Stability against breakup of t p p̄ p̄

Four point charges move in continuous three-dimensional space, with H = Σ pᵢ²/2mᵢ + Σᵢ<ⱼ qᵢqⱼ/rᵢⱼ and ħ = 1. Particles 1 to 4 are t, p, p̄, p̄, with charges +1, +1, −1, −1 and masses 26.58, 8.88, 8.88, 8.88 in muon masses, so that energies are in muonic hartree. Only Coulomb forces act, and nothing decays. E is the bottom of the spectrum, at zero total momentum, with identical particles symmetric in space. Labels such as 13 name groups of particles. Is there a bound state, and by how much?

All bounds are rounded outwards (lower ones down, upper ones up), with T and the required −V rounded up. Percentages come from the printed numbers and, except the first trial function's, are rounded down.

By the HVZ theorem the continuum starts at the lowest breakup into two fragments. A trial energy proves binding only against lower bounds on those. A fragment with no attraction counts as 0, and a pair with attraction −g/r and ν = 1/mᵢ + 1/mⱼ has −g²/(2ν). Triples are bounded below by a verified local energy (Barta) or by their pairs. Upper bounds come from Gaussians or from their own breakups. Rounded outwards:
13 (t p̄), 14: g = 1, ν = 1/26.58 + 1/8.88, energy [−3.3282, −3.3281]
23 (p p̄), 24: g = 1, ν = 1/8.88 + 1/8.88, energy −2.22
123 (t p p̄), 124: [−3.3400, −3.3281], not shown to be below its pair 13
134 (t p̄ p̄): [−3.5009, −3.4802], at least 4.5% below its pair 13
234 (p p̄ p̄): [−2.3391, −2.3265], at least 4.7% below its pair 23

The breakups, up to symmetry, are:
fragments | their charges | energy
13 + 24 | 0, 0 | [−5.5482, −5.5481]
134 + 2 | −1, +1 | [−3.5009, −3.4802]
123 + 4 | +1, −1 | [−3.3400, −3.3281]
234 + 1 | −1, +1 | [−2.3391, −2.3265]
12 + 34 | +2, −2 | 0
The lowest is 13 + 24.

A first trial function is exp(−Σ aᵢⱼrᵢⱼ²), with a₁₃ = a₁₄ = 5.6, a₂₃ = a₂₄ = 2.3 and the rest zero. Its kinetic energy is (3/2)Σaν ≈ (3/2)(2 × 5.6 × 0.1502 + 2 × 2.3 × 0.2252) ≈ 4.08. Each ⟨1/r⟩ is √(8/(πΩ)), where Ω is the pair's resistance in a network of conductances aᵢⱼ: Ω₁₂ = 0.3067, Ω₁₃ = Ω₁₄ = 0.1526, Ω₂₃ = Ω₂₄ = 0.2807, Ω₃₄ = 0.2532. The potential energy is 2.881 − 2 × 4.085 − 2 × 3.012 + 3.171 ≈ −8.14. The total, about −4.06, is 27% short of −5.5482.

Sums of such Gaussians, symmetrized and with every aᵢⱼ locally optimized as a random search adds terms, under a growing cap on their widths, give in ball arithmetic the upper bounds U. Margins are relative, and rounded down.
Gaussians | U | margin below −5.5482 | seconds
1 | −4.72 | −15.0% | 0.03
3 | −5.41 | −2.50% | 0.09
8 | −5.64 | 1.65% | 0.3
20 | −5.7300 | 3.27% | 1.1
60 | −5.7481 | 3.60% | 2.9
200 | −5.7496 | 3.63% | 14

U first passes −5.5482 with eight Gaussians. The system is bound, by at least 0.201. A separate splitting of H into triples gives E ≥ −6.512, so the binding energy is at most 0.964.

In the last trial state (⟨1/r⟩ is rounded so as to raise the energy, and ⟨r⟩ is uncertified):
pairs | qᵢqⱼ | ⟨1/r⟩ | ⟨r⟩ | ⟨r⟩ of the pair alone
12 | +1 | 2.4849 | 0.526 | –
13, 14 | −1 | 4.7794 | 0.360 | 0.225
23, 24 | −1 | 3.4685 | 0.444 | 0.338
34 | +1 | 2.5118 | 0.531 | –
Its potential energy is thus V ≤ −11.499, and its kinetic energy is found to be T ≤ 23.971/m₁ + 10.357/m₂ + 16.347/m₃ + 16.347/m₄. For other masses the same state, best dilated, gives E ≤ −V²/(4T). That proves binding if it's below each breakup whose fragments don't have opposite charges, since a 1/r tail binds any that do. For example:
change | T | E ≤ | those breakups ≥ | verdict
m₁ × 0.8 | 5.9754 | −5.532 | −5.353 (13 + 24) | bound
m₁ × 1.25 | 5.5696 | −5.935 | −5.724 (13 + 24) | bound
m₂ × 0.8 | 6.0416 | −5.471 | −5.302 (13 + 24) | bound
m₂ × 1.25 | 5.5167 | −5.992 | −5.795 (13 + 24) | bound
m₃ × 0.8 | 6.2102 | −5.322 | −5.302 (14 + 23) | bound
m₃ × 1.25 | 5.3818 | −6.142 | −6.136 (13 + 24) | bound
m₃ and m₄ × 0.8 | 6.6704 | −4.955 | −4.777 (13 + 24) | bound
m₃ and m₄ × 1.25 | 5.0136 | −6.593 | −6.382 (13 + 24) | bound
At the original masses it's enough that −V ≥ 11.297 > √(4 × 5.7500 × 5.5482). The repulsions add up to at most 4.997 and can only raise thresholds, so they could all be 4.0% stronger.

Suppose that only one level of the trial state's symmetry lay below ρ = −5.5482, which isn't proved. With the state's variance of 0.726 and ρ − U ≥ 0.201, Temple's inequality would give E ≥ −5.749631 − 0.726/0.201 ≥ −9.37, no better than −6.512. A further calculation, which weights the residual by the inverse kinetic energy (Lehmann and Goerisch), would give −5.75291. Without the hypothesis, this shows only that some level lies between that value and ρ.